Weighted clusters for the transverse-field Ising ferromagnet on the boracite net, h = 2.5

Spins 1/2 with Pauli matrices X, Y, Z sit on the infinite boracite net (four- and three-coordinated sites). Its 3D cell has seven sites (A1 to A3, B1 to B4), and B4(1,0,0) is B4 shifted by (1,0,0) cells. Each cell's twelve bonds are equivalent, with J = −1: A1–B1, A1–B2, A1–B3, A1–B4(1,0,0), A2–B1, A2–B2(−1,−1,0), A2–B3(0,−1,0), A2–B4, A3–B1(0,0,1), A3–B2(−1,0,1), A3–B3, A3–B4.
H = Σ J ZᵢZⱼ − h Σ Xᵢ counts each bond once, with h = 2.5. Bound the ground-state energy per site, e.

Bounds are rounded outwards (lower ones down, upper ones up). Unless stated otherwise, gaps and percentages come from the printed numbers.

Let z be the mean of ⟨ZZ⟩ over the bonds and x(A), x(B) those of ⟨X⟩ over each letter's sites. Then e = −(12/7)z − (15/14)x(A) − (10/7)x(B). A site's X term anticommutes with its half of its bonds, of norm 2 at an A site and 1.5 at a B site. Their squares add, so e ≥ −(3/7)√(2.5² + 2²) − (4/7)√(2.5² + 1.5²) ≥ −3.0381.

Any state bounds e from above. These repeat a unit along the given cell vectors, perhaps with commuting or disjoint gates on top, so that interval arithmetic can evaluate them on the infinite lattice.
optimized unit | repeated by | e ≤
seven unentangled spins | (1,0,0) (0,1,0) (0,0,1) | −2.6314
seven spins with 12 commuting gates exp(−iθSᶻSᶻ), one a bond, in local axes | (1,0,0) (0,1,0) (0,0,1) | −2.6815
two 14-site clusters | (1,1,−2) (1,0,1) (0,1,1) | −2.6640
two 14-site clusters joined by four 4-site and four 3-site gates | (1,0,0) (0,2,0) (0,0,2) | −2.6865

For Anderson's cluster bound, spread one cell's total couplings, −12 for z, −7.5 for x(A) and −10 for x(B), over the matching terms in a cluster, to make an operator W. Averaged over its symmetry copies, ⟨W⟩ = 7e in the ground state, so e ≥ λ/7 for its lowest eigenvalue λ. The weights can be tuned, and other terms added with weights that cancel over equivalent places, since neither changes that average. These are six of 46 clusters tried with tuned weights, each the best trade-off of bound and simplicity in its size range, except IV, picked as a weaker contrast:
I, B1 with its three neighbours and one further site: B1, A1, B3, A2, A3(0,0,−1)
II, A1 with its four neighbours and two further sites: A1, B1, B3, B2, B4(1,0,0), A2, A3(0,0,−1)
III, A1 with its four neighbours and four further sites: A1, B1, B3, B2, B4(1,0,0), A2, A3(0,0,−1), A3, A2(0,1,0)
IV, B1 with its three neighbours and six further sites: B1, A1, A2, A3(0,0,−1), B3, B4, B2(−1,0,0), A3, A1(−1,0,0), A2(0,1,0)
V, A1 with its four neighbours and six further sites: A1, B1, B3, B2, B4(1,0,0), A2, A3(0,0,−1), A2(1,0,0), A3(1,0,−1), A3(1,0,0), A2(1,1,0)
VI, A1 with its four neighbours and eight further sites: A1, B1, B2, B3, B4(1,0,0), A2, A3, A2(1,0,0), A2(0,1,0), A3(1,0,0), A3(0,0,−1), A2(1,1,0), A3(1,0,−1)

The table has certified lower bounds on e, with the number of free weights in brackets. The gap is from a row's best bound to the best trial state's energy, relative to that energy's magnitude, 2.6865.
cluster | sites | bonds | equal weights | tuned weights | added pair terms | added three-site terms | gap | seconds
I | 5 | 4 | −2.8700 | −2.7909 (4) | −2.7892 (11) | −2.7892 (22) | 3.8% | 0.1
II | 7 | 6 | −2.8695 | −2.7539 (6) | −2.7449 (21) | −2.7448 (58) | 2.2% | 0.5
III | 9 | 8 | −2.8514 | −2.7394 (4) | −2.7271 (17) | −2.7268 (54) | 1.5% | 2
IV | 10 | 12 | −2.7564 | none free | none free | none free | 2.6% | <0.1
V | 11 | 10 | −2.8230 | −2.7300 (10) | −2.7156 (65) | not run | 1.1% | 14
VI | 13 | 12 | −2.7938 | −2.7232 (2) | −2.7139 (10) | not run | 1.0% | 7
On VI, tuned weights close 66% of the gap from −2.7938 and added pair terms 8.7%. The 9 sites of III beat the 10 of IV by 0.0296.

Number the sites of V from 1 to 11. Each row's terms share its weight evenly.
for | terms | equal weight | mean in a ground state of that W | tuned weight
z | 1–2 | −1.2 | 0.460 | −2.2
z | 1–3 | −1.2 | 0.359 | −1.4
z | 1–4, 1–5 | −2.4 | 0.460 | −4.5
z | 2–6, 2–7 | −2.4 | 0.415 | −1.3
z | 4–9, 5–8 | −2.4 | 0.415 | −1.3
z | 4–11, 5–10 | −2.4 | 0.415 | −1.3
x(A) | 1 | −15/14 | 0.654 | −6
x(A) | 6, 7 | −15/7 | 0.887 | −0.5
x(A) | 8, 9 | −15/7 | 0.887 | −0.5
x(A) | 10, 11 | −15/7 | 0.887 | −0.5
x(B) | 2 | −2.5 | 0.794 | −3.1
x(B) | 3 | −2.5 | 0.932 | −0.8
x(B) | 4, 5 | −5 | 0.794 | −6.1
Equal weights let x(A) be 0.654 on site 1 but 0.887 on the equivalent site 10. Tuning gives these two terms the weights −6.0 and −0.25, and both means become 0.831 in a mixture of the tuned W's lowest states. With these rounded weights, interval Cholesky factorization proves W ≥ −19.1100, so e ≥ −2.7300.

That optimum still tells apart operators that the lattice makes equivalent. Added terms equalize the sets (a), (b) and (c) in turn, each the best of up to four tried, using 14 of the 55 further free weights.
set | added terms | mean just before its turn | weight
(a) | Z₁Z₆, Z₁Z₇ | 0.267 | 0.1
(a) | Z₁Z₈, Z₁Z₉ | 0.266 | −1.36
(a) | Z₁Z₁₀, Z₁Z₁₁ | 0.266 | 0.27
(a) | Z₆Z₇ | 0.417 | 0.37
(a) | Z₈Z₉ | 0.320 | 0.14
(a) | Z₈Z₁₀, Z₉Z₁₁ | 0.419 | 0.56
(a) | Z₁₀Z₁₁ | 0.320 | −0.08
(b) | Y₁Y₆, Y₁Y₇ | −0.025 | 0.13
(b) | Y₁Y₈, Y₁Y₉ | −0.028 | −0.74
(b) | Y₁Y₁₀, Y₁Y₁₁ | −0.028 | 0.28
(b) | Y₆Y₇ | 0.017 | 0.15
(b) | Y₈Y₉ | −0.025 | 0.05
(b) | Y₈Y₁₀, Y₉Y₁₁ | −0.003 | 0.18
(b) | Y₁₀Y₁₁ | −0.025 | −0.05
(c) | Z₂Z₁₀, Z₂Z₁₁ | 0.263 | −0.28
(c) | Z₃Z₈, Z₃Z₉ | 0.306 | 0.38
(c) | Z₄Z₆, Z₅Z₇ | 0.263 | −0.1
The 13 earlier weights are now −2.31, −1.39, −4.09, −1.75, −1.12, −1.34, −6.71, −0.24, −0.29, −0.26, −3.83, −0.44, −5.73. With this rounding, W ≥ −19.0520, so e ≥ −2.7218, a gain of 0.0082. With unrounded weights, the three steps bring 74%, 13% and 13% of the gain. The table's −2.7156 comes from a separate certificate, with all 65 free weights tuned to seven decimals.

The best lower bound is the table's entry for VI with added pair terms, whose certificate isn't printed. So −2.7139 ≤ e ≤ −2.6865, which is 0.0551 to 0.0825 below the unentangled state's −2.6314. Quantum Monte Carlo on 1512 sites at temperature 1/10 gives an uncertified −2.6894 ± 0.0008, 89% of the way from the lower bound to the upper.
uncertified mean | optimum of cluster VI | best trial state | difference × coefficient in e
z | 0.3457 | 0.3690 | −0.0399
x(A) | 0.8340 | 0.7977 | 0.0389
x(B) | 0.8593 | 0.8395 | 0.0283
The last column adds up to 0.0273, which differs from cluster VI's gap of 0.0274 owing to rounding.

Retuning cluster V, without added terms, at other values of h gives these bounds, beside its uncertified means:
h | e ≥ | z | x(A) | x(B)
1 | −1.8644 | 0.91 | 0.26 | 0.33
1.5 | −2.0569 | 0.79 | 0.43 | 0.50
2 | −2.3430 | 0.57 | 0.65 | 0.70
3 | −3.1746 | 0.24 | 0.91 | 0.93
3.5 | −3.6424 | 0.19 | 0.94 | 0.95
4.5 | −4.6053 | 0.13 | 0.97 | 0.98
Used as a trial state at another h, the original ground state has energy e + (−(3/7)x(A) − (4/7)x(B))(h − 2.5), which can't be below that row's bound. Since e ≤ −2.6865, h = 3.5 gives (3/7)x(A) + (4/7)x(B) ≤ (−3.6424 + 2.6865)/(−1) ≤ 0.956 and h = 2 gives (3/7)x(A) + (4/7)x(B) ≥ (−2.3430 + 2.6865)/0.5 ≥ 0.687.